Weighted clusters for the spin-1/2 ring-exchange model on a bond-depleted checkerboard lattice, J = (1, 0.4), K = 0.3

Spins 1/2 sit on an infinite checkerboard lattice with 1/2 of its bonds removed. Its 2D cell has four sites (A, B1, B2, C), and B1(1,0) is B1 shifted by (1,0) cells. Each cell's six bonds form two symmetry classes:
class 1, J₁ = 1: A–B1, A–B1(1,0), A–B2, A–B2(1,0) (making one-dimensional strands)
class 2, J₂ = 0.4: A–C, A–C(0,1) (making chains)
H = Σ J Sᵢ·Sⱼ + K Σ R counts each bond once, with K = 0.3 and ħ = 1. Each cell has a term R on the ring A–B1(1,0)–A(1,0)–B2(1,0). It is the cyclic permutation of the four spins plus its inverse. Bound the ground-state energy per site, e.

Bounds are rounded outwards (lower ones down, upper ones up). Unless stated otherwise, gaps and percentages come from the printed numbers.

Let c₁, c₂ be the means of ⟨S·S⟩ over each class and r that of ⟨R⟩ over the rings. Then e = c₁ + 0.2 c₂ + 0.075 r. One bond has S·S = −3/4, 1/4 at total spin 0, 1, with levels −0.75, 0.25 in class 1; −0.3, 0.1 in class 2. R lies between −2 and 2. Term by term, e ≥ −0.75 − (1/2) × 0.3 − (1/4) × 0.6 = −1.0500.

Any state bounds e from above. These repeat a unit along the given cell vectors, perhaps with commuting or disjoint gates on top, so that interval arithmetic can evaluate them on the infinite lattice.
optimized unit | repeated by | e ≤
four unentangled spins | (1,0) (0,1) | −0.3 + 10⁻⁶
one 16-site cluster | (2,1) (2,−1) | −0.3810
one 16-site cluster joined by two 4-site gates | (2,1) (2,−1) | −0.3914

For Anderson's cluster bound, spread one cell's total couplings, 4 for c₁, 0.8 for c₂ and 0.3 for r, over the matching terms in a cluster, to make an operator W. Averaged over its symmetry copies, ⟨W⟩ = 4e in the ground state, so e ≥ λ/4 for its lowest eigenvalue λ. The weights can be tuned, and other terms added with weights that cancel over equivalent places, since neither changes that average. These are six of 48 clusters tried with tuned weights, each the best trade-off of bound and simplicity in its size range, except V, picked as a weaker contrast:
I, a class-1 bond with five of its six neighbours: A, B1, A(−1,0), B2, B1(1,0), C(0,1), C
II, A with its six neighbours and two further sites: A, C, C(0,1), B1, B2, B1(1,0), B2(1,0), A(1,0), A(−1,0)
III, a class-1 bond with its six neighbours and three further sites: A, B1, A(−1,0), B2, B1(1,0), C(0,1), B2(1,0), C, A(1,0), B1(−1,0), B2(−1,0)
IV, a class-1 bond with its six neighbours and five further sites: A, B1, A(−1,0), B2, B1(1,0), C(0,1), B2(1,0), C, A(1,0), C(−1,1), B1(−1,0), B2(−1,0), C(−1,0)
V, A with its six neighbours and six further sites: A, C, C(0,1), B1, B2, B1(1,0), B2(1,0), A(1,0), A(−1,0), A(0,1), A(0,−1), C(0,−1), C(0,2)
VI, A with its six neighbours and eight further sites: A, C, C(0,1), B1, B2, B1(1,0), B2(1,0), A(1,0), A(−1,0), B1(−1,0), B2(−1,0), B1(2,0), B2(2,0), A(2,0), A(−2,0)

The table has certified lower bounds on e, with the number of free weights in brackets. The gap is from a row's best bound to the best trial state's energy, relative to 0.4102, that state's depth below the infinite-temperature energy 0.01875.
cluster | sites | bonds by class | equal weights | tuned weights | added pair terms | added four-site terms | gap | seconds
I | 7 | 5+2 | −0.4724 | −0.4462 (5) | −0.4423 (10) | −0.4355 (39) | 11% | <0.1
II | 9 | 8+2 | −0.4443 | −0.4136 (1) | none free | none free | 5.4% | <0.1
III | 11 | 10+2 | −0.4410 | −0.4112 (5) | −0.4092 (15) | −0.4074 (153) | 3.9% | 12
IV | 13 | 10+4 | −0.4280 | −0.4086 (6) | −0.4034 (24) | not run | 2.9% | 2
V | 13 | 8+6 | −0.4572 | −0.4136 (3) | −0.4120 (5) | not run | 5.0% | 0.8
VI | 15 | 16+2 | −0.4377 | −0.4070 (4) | −0.4039 (12) | not run | 3.0% | 8
On IV, tuned weights close 53% of the gap from −0.4280 and added pair terms 14%. The 11 sites of III beat the 13 of V by 0.0046.

Number the sites of IV from 1 to 13. Each row's terms share its weight evenly.
for | terms | equal weight | mean in a ground state of that W | tuned weight
c₁ | 1–2, 1–4 | 0.8 | −0.305 | 1.39
c₁ | 1–5, 1–7 | 0.8 | −0.067 | 1.13
c₁ | 2–3, 3–4 | 0.8 | −0.273 | 0.84
c₁ | 3–11, 3–12 | 0.8 | −0.389 | 0.28
c₁ | 5–9, 7–9 | 0.8 | −0.409 | 0.36
c₂ | 1–6, 1–8 | 0.4 | −0.279 | 0.59
c₂ | 3–10, 3–13 | 0.4 | −0.254 | 0.21
r | 3–2–1–4 | 0.15 | −0.571 | 0.18
r | 1–5–9–7 | 0.15 | −1.721 | 0.12
Equal weights let c₁ be −0.409 on 5–9 but −0.067 on the equivalent 1–5. Tuning gives these two terms the weights 0.18 and 0.57, and both means become −0.313 in a mixture of the tuned W's lowest states. For total Sᶻ = 3/2, 5/2, 7/2, 9/2, 11/2, W's lowest levels are −1.6342, −1.6342, −1.6342, −1.5367, −0.8834, and no other sector goes below the least of them. With these rounded weights, interval Cholesky factorization proves W ≥ −1.6343, so e ≥ −0.4086.

That optimum still tells apart operators that the lattice makes equivalent. Added terms equalize the sets (a), (b) and (c) in turn, each the best of up to four tried, using seven of the 18 further free weights.
set | added terms | mean just before its turn | weight
(a) | S·S on 1–10, 1–13 | −0.176 | 0.194
(a) | S·S on 3–6, 3–8 | −0.236 | −0.087
(a) | S·S on 6–9, 8–9 | −0.321 | −0.107
(b) | S·S on 1–11, 1–12 | −0.186 | 0.133
(b) | S·S on 2–9, 4–9 | −0.251 | −0.078
(b) | S·S on 3–5, 3–7 | −0.231 | −0.055
(c) | S·S on 2–6, 4–8 | 0.218 | 0.077
(c) | S·S on 2–10, 4–13 | 0.210 | −0.148
(c) | S·S on 5–6, 7–8 | 0.218 | −0.015
(c) | S·S on 10–11, 12–13 | 0.248 | 0.086
The nine earlier weights are now 1.47, 1.446, 0.546, 0.056, 0.482, 0.758, 0.042, 0.155, 0.145. With this rounding, W ≥ −1.6166, so e ≥ −0.4042, a gain of 0.0044. With unrounded weights, the three steps bring 68%, 18% and 15% of the gain (101% in all, owing to rounding). The table's −0.4034 comes from a separate certificate, with all 24 free weights tuned to seven decimals.

The best lower bound is the table's entry for IV with added pair terms, whose certificate isn't printed. So −0.4034 ≤ e ≤ −0.3914, which is 0.0914 to 0.1034 below the unentangled state's −0.3. Diagonalizing 20 sites with periods (3,1) (2,−1) gives an uncertified −0.3981.
uncertified mean | optimum of cluster IV | best trial state | difference × coefficient in e
c₁ | −0.3145 | −0.3200 | −0.0055
c₂ | −0.2592 | −0.2469 | 0.0025
r | −0.4935 | −0.2951 | 0.0149
The last column adds up to 0.0119, which differs from cluster IV's gap of 0.0120 owing to rounding.

Retuning cluster IV, without added terms, at other values of K gives these bounds, beside its uncertified means:
K | e ≥ | c₁ | c₂ | r
−0.3 | −0.4523 | −0.36 | −0.20 | 0.76
−0.1 | −0.4194 | −0.36 | −0.22 | 0.55
0.1 | −0.4002 | −0.35 | −0.26 | 0.16
0.5 | −0.4525 | −0.27 | −0.20 | −1.12
0.7 | −0.5163 | −0.25 | −0.13 | −1.36
1.1 | −0.6581 | −0.24 | −0.10 | −1.45
Used as a trial state at another K, the original ground state has energy e + (0.25 r)(K − 0.3), which can't be below that row's bound. Since e ≤ −0.3914, K = 0.5 gives r ≥ (−0.4525 + 0.3914)/0.05 ≥ −1.222 and K = 0.1 gives r ≤ (−0.4002 + 0.3914)/(−0.05) ≤ 0.176.